Whole electrons as constraints: H₂NS⁻ as the N–S bond stretches, (6e, 6o)

The model geometry is Cs, with these bond lengths in Å: N–S 1.83; each N–H 1.02. Angles: H1–N–H2 102°, H1–N–S 105°. From there N–S is set to r = 1.83, 3.7, 4.6 and 5.9 Å, the pieces moving rigidly. At each point H is the Coulomb Hamiltonian of 6 electrons in the 6 active orbitals of a ¹A′ CASSCF/cc-pVDZ solution, with 10 inner orbitals (8 a′, 2 a″) kept full. This finite model is defined by its integrals in double precision, and its lower bounds say nothing about the continuum.

The active orbitals are rotated to diagonalize their Löwdin population on one side of the bond, A (N, H1 and H2), assigned to A if that exceeds ½, and made natural within each side. At 5.9 Å, A has orbitals 1, 2, 3, 4 and 5 of these (Cs labels):
1 (a′): σ(N–H); N 2p 53%, H 1s 35%
2 (a″): σ(N–H); N 2p 59%, H 1s 40%
3 (a′): N 2p
4 (a′): σ*(N–H); H 1s 55%, N 2p 20%
5 (a″): σ*(N–H); H 1s 58%, N 2p 37%
6 (a′): S 3p

E(r) is H's lowest singlet eigenvalue, in millihartree (mEh) from −453.187 hartree, and the stretching energy is E(5.9 Å) − E(1.83 Å). Do the density-matrix lower bounds share out fractions of an electron, and what does it buy to forbid that?

Energy bounds are rounded outwards (lower ones down, upper ones up). The gaps and percentages that follow come from the printed numbers.

⟨H⟩ is linear in the one- and two-electron density matrices (the moments), so its minimum under conditions that every state obeys is a lower bound, here certified in interval arithmetic. The minimizing moments are called the optimum. With annihilators a, occupations n = a†a and their total N, ⟨B†B⟩ ≥ 0 for any linear combination B of monomials aa (D), a†a† (Q) or a†a (G). For aaa (T1) or a†aa (T2), the three-electron terms cancel in ⟨B†B + BB†⟩ ≥ 0. The moments are spin-invariant, and obey the sum rules ⟨X(N − 6)⟩ = ⟨XS_z⟩ = 0 for X = 1 or a†a.

A count K, meaning a sum of occupations with integer coefficients, has integer eigenvalues, so ⟨(K − j)(K − j − 1)⟩ ≥ 0 for every whole j. This cut is linear in the moments. It says that if ⟨K⟩ has the fractional part f, then K's variance is at least f(1 − f), where G only asks for 0.

Full CI gives a numerically exact trial state Ψ, and a stretching energy of 76.494 mEh. Each lower bound below is followed by its gap to the trial energy, as a share of that. N_A counts the active electrons on A, and is listed by its mean and variance (rounded and uncertified).
r | E ≤ | N_A in Ψ | E ≥ by DQG | its N_A | E ≥ by DQG+T1+T2 | its N_A
1.83 Å | 0.381 | 5.057, 0.391 | −3.68 (5.3%) | 5.058, 0.383 | 0.148 (0.30%) | 5.057, 0.390
3.7 Å | 76.925 | 5.009, 0.012 | 71.20 (7.5%) | 5.008, 0.012 | 76.827 (0.13%) | 5.009, 0.012
4.6 Å | 77.752 | 5.000, 0.001 | 72.07 (7.4%) | 5.000, 0.001 | 77.679 (0.095%) | 5.000, 0.001
5.9 Å | 76.875 | 5.000, 0.000 | 71.23 (7.4%) | 5.000, 0.000 | 76.807 (0.089%) | 5.000, 0.000
At 5.9 Å neither optimum clearly breaks the cut for N_A, but other counts can still be too sharp.

At 5.9 Å, Ψ has the leading weights |221001⟩ 0.975, |111111⟩ 0.0092, |201021⟩ 0.0056, |021201⟩ 0.0049 (digits are occupations), and the mean occupations 1.98, 1.98, 1.00, 0.02, 0.02, 1.00. The DQG optimum has 1.97, 1.97, 1.00, 0.03, 0.03, 1.00. A search over coefficients 0 and ±1 now adds, at first one at a time, cuts that are violated by over 0.001 (n with no arrow counts both spins). Each line describes the optimum under the cuts above it, only the first few are shown, and a sum marked ≈ was taken before rounding. From DQG, each line's cut is the best of up to six tried.

From DQG, where E ≥ 71.23:
K = n₁ + n₄ + n₆ − n₂↓ − n₃ − n₅ has the mean 0.9866 and the variance 0.0084, below 0.9866×0.0134 = 0.0132 (in Ψ, 0.9907 and 0.0303). Imposing ⟨K(K − 1)⟩ ≥ 0 gives E ≥ 71.26, with 0.5% of the gap closed.
K = n₁↑ + n₂↑ + n₃↓ + n₆↓ − n₂↓ − n₃↑ − n₆↑ has the mean 0.9868 and the variance 0.0113, below 0.9868×0.0132 = 0.0130 (in Ψ, 0.9889 and 0.0276). Imposing ⟨K(K − 1)⟩ ≥ 0 gives E ≥ 71.29, with 1.1% of the gap closed so far.

At 3.7 Å, the orbitals are 1 [σ(N–H), a′], 2 [σ(N–H), a″], 3 [N 2p, a′], 4 [σ*(N–H), a′], 5 [σ*(N–H), a″] and 6 [S 3p, a′], with the first 5 on A. Ψ has the leading weights |221001⟩ 0.963, |222000⟩ 0.010, |111111⟩ 0.0091, |201021⟩ 0.0056, and the mean occupations 1.98, 1.98, 1.01, 0.02, 0.02, 0.99. The DQG optimum has 1.97, 1.97, 1.01, 0.03, 0.03, 0.99.

From DQG, where E ≥ 71.20:
K = n₁ + n₂↑ + n₄ has the mean 2.9865 and the variance 0.0118, below 0.9865×0.0135 = 0.0133 (in Ψ, 2.9892 and 0.0146). Imposing ⟨(K − 2)(K − 3)⟩ ≥ 0 gives E ≥ 71.23, with 0.5% of the gap closed.
K = n₁↑ + n₃↑ + n₆↑ − n₃↓ − n₆↓ has the mean 0.9865 and the variance 0.0123, below 0.9865×0.0135 = 0.0133 (in Ψ, 0.9887 and 0.0171). Imposing ⟨K(K − 1)⟩ ≥ 0 gives E ≥ 71.25, with 0.9% of the gap closed so far.

The lower bounds after up to 15 such cuts each (at most 12 a round), with the share of each gap that the cut for N_A alone closes, and that all of them close (– if the search found none violated by over 0.001 at the start, or there was no gap):
r | DQG and cuts | N_A alone | all cuts | DQG+T1+T2 and cuts | N_A alone | all cuts
1.83 Å | −3.63 (5.2%) | – | 1.2% | 0.148 (0.30%) | – | –
3.7 Å | 71.25 (7.4%) | – | 0.9% | 76.827 (0.13%) | – | –
4.6 Å | 72.15 (7.3%) | – | 1.4% | 77.679 (0.095%) | – | –
5.9 Å | 71.30 (7.3%) | – | 1.2% | 76.807 (0.089%) | – | –

At 5.9 Å, DQG with cuts (2.7 s, the whole search included) is still looser than DQG+T1+T2 without (0.7 s). In this orbital space the stretching energy is at least 71.23 − 0.381 = 70.849 mEh by DQG, and at least 76.807 − 0.381 = 76.426 by DQG+T1+T2.